Free energy of a mixed-spin Heisenberg cluster of six sites

Quantum spins a of size 3/2 and b, c, d, e, f of size 1/2 have H = ΣJ S·S′ = a·b + a·c + a·d + a·e + b·e + c·d + d·f. With ħ and Boltzmann's constant 1, bound F = −T ln Z at T = 1.

Bounds are rounded outwards (lower ones down, upper ones up), and the gaps between them come from the printed numbers.

There are 4 × 2⁵ = 128 states. With X = S(S + 1) = 15/4 and 3/4, the means mₙ of Hⁿ over them are m₁ = 0, m₂ = ΣJ²XX′/3 = (4×(3/4)×(15/4) + 3×(3/4)²)/3 = 69/16 and, with two triangles, abe and acd, m₃ = (2/3)ΣΠ(JX) − ΣJ³XX′/6 = (2/3)(2×135/64) − (207/16)/6 = 21/32. Exact integer traces give the next ones as 10641/256, 2775/256, 2107269/4096, 533211/8192.

Adding angular momenta, (a·b + a·e + b·e) ≥ −9/4, c·(a + d) ≥ −3/2 and d·(a + f) ≥ −3/2, so H ≥ −21/4. Parallel spins give the ceiling 15/4.

Z/128 is the mean over the spectrum of φ(x) = exp(−x), whose derivatives alternate in sign. A Gauss, Radau or Lobatto rule replaces the spectrum by a few weighted nodes with the same first K moments. It fixes none, one or both of those two ends as nodes, and the others are the roots of an orthogonal polynomial. By Hermite's remainder it overestimates Z if it has a node at −21/4, and otherwise underestimates it.
K = 2: Radau gives (23/170) φ(−21/4) + (147/170) φ(23/28) ≈ 25.78 + 0.38, so F ≥ −8.117.
   Radau gives (75/98) φ(−23/20) + (23/98) φ(15/4) ≈ 2.4170 + 0.0055, so F ≤ −5.736.
K = 3: Lobatto gives (563/9420) φ(−21/4) + 0.76235 φ(−19/41) + 0.17788 φ(15/4) ≈ 11.39 + 1.21 + 0.004, so F ≥ −7.387.
   Gauss, from the roots of 368x² − 56x − 1587, gives 0.5183 φ((7 − 5√1462)/92) + 0.4817 φ((7 + 5√1462)/92) ≈ 3.837 + 0.056, so F ≤ −6.211.
K = 4: Radau, from the roots of 23600x² − 30912x − 79333, gives 0.03060 φ(−21/4) + 0.6065 φ(−1.292) + 0.3629 φ(2.602) ≈ 5.831 + 2.208 + 0.027, so F ≥ −6.940.
   Radau, from the roots of 9008x² + 18144x − 16405, gives 0.3158 φ(−2.691) + 0.5583 φ(0.6768) + 0.1259 φ(15/4) ≈ 4.657 + 0.284 + 0.003, so F ≤ −6.450.
K = 5: Lobatto, from the roots of 1092976x² + 1137576x − 2483513, gives 0.014046 φ(−21/4) + 0.40316 φ(−2.115) + 0.47053 φ(1.074) + 0.11226 φ(15/4) ≈ 2.677 + 3.342 + 0.161 + 0.003, so F ≥ −6.674.
   Gauss, from the roots of x³ − 0.073657x² − 9.6274x − 0.33861, gives 0.224711 φ(−3.04824) + 0.5522 φ(−0.03519) + 0.2231 φ(3.157) ≈ 4.737 + 0.572 + 0.009, so F ≤ −6.523.
K = 6: Radau, from the roots of x³ − 1.3077x² − 8.0110x + 3.8097, gives 0.008700 φ(−21/4) + 0.31228 φ(−2.5023) + 0.5002 φ(0.4536) + 0.1788 φ(3.356) ≈ 1.658 + 3.813 + 0.318 + 0.006, so F ≥ −6.610.
   Radau, from the roots of x³ + 2.90636x² − 3.62500x − 5.76569, gives 0.131392 φ(−3.47213) + 0.43592 φ(−1.0364) + 0.3327 φ(1.602) + 0.1000 φ(15/4) ≈ 4.232 + 1.229 + 0.067 + 0.002, so F ≤ −6.562.

Twenty traces took <0.01 s. Gaps are relative to −T ln 128 − F, which is 1.72 at the last row's midpoint, and K = 11 is skipped.
K | F ≥ | F ≤ | gap
6 | −6.610 | −6.562 | 2.8%
7 | −6.584 | −6.572 | 0.70%
8 | −6.5777 | −6.5749 | 0.16%
9 | −6.57614 | −6.57560 | 0.031%
10 | −6.57587 | −6.57575 | 0.0070%
12 | −6.5757905 | −6.5757875 | 0.00017%
13 | −6.57578851 | −6.57578815 | 2.1×10⁻⁵%
For the lower bound at K = 6, the bond-by-bond floor −29/4 gives −6.680, and the floor −4.52 from a certified diagonalization gives −6.592.

The susceptibility has χT = tr M²e^(−H/T)/Z, with M = ΣSᶻ. The same rules bound that trace, on the spectrum weighted by M², and it is divided by the opposite bound on Z. The mean of M² over all states is ΣX/3 = 5/2, that of M²H is (2/9)ΣJXX′ = 23/8, and higher powers of H give 411/32, 4013/128, 70465/512, 833603/2048. With K = 12:
T | F ≥ | F ≤ | χT ≥ | χT ≤
4 | −19.932 | −19.931 | 1.860 | 1.861
2 | −10.697 | −10.696 | 1.399 | 1.400
1 | −6.576 | −6.575 | 0.879 | 0.880
1/2 | −5.034 | −5.031 | 0.467 | 0.471
1/4 | −4.67 | −4.59 | 0.14 | 0.34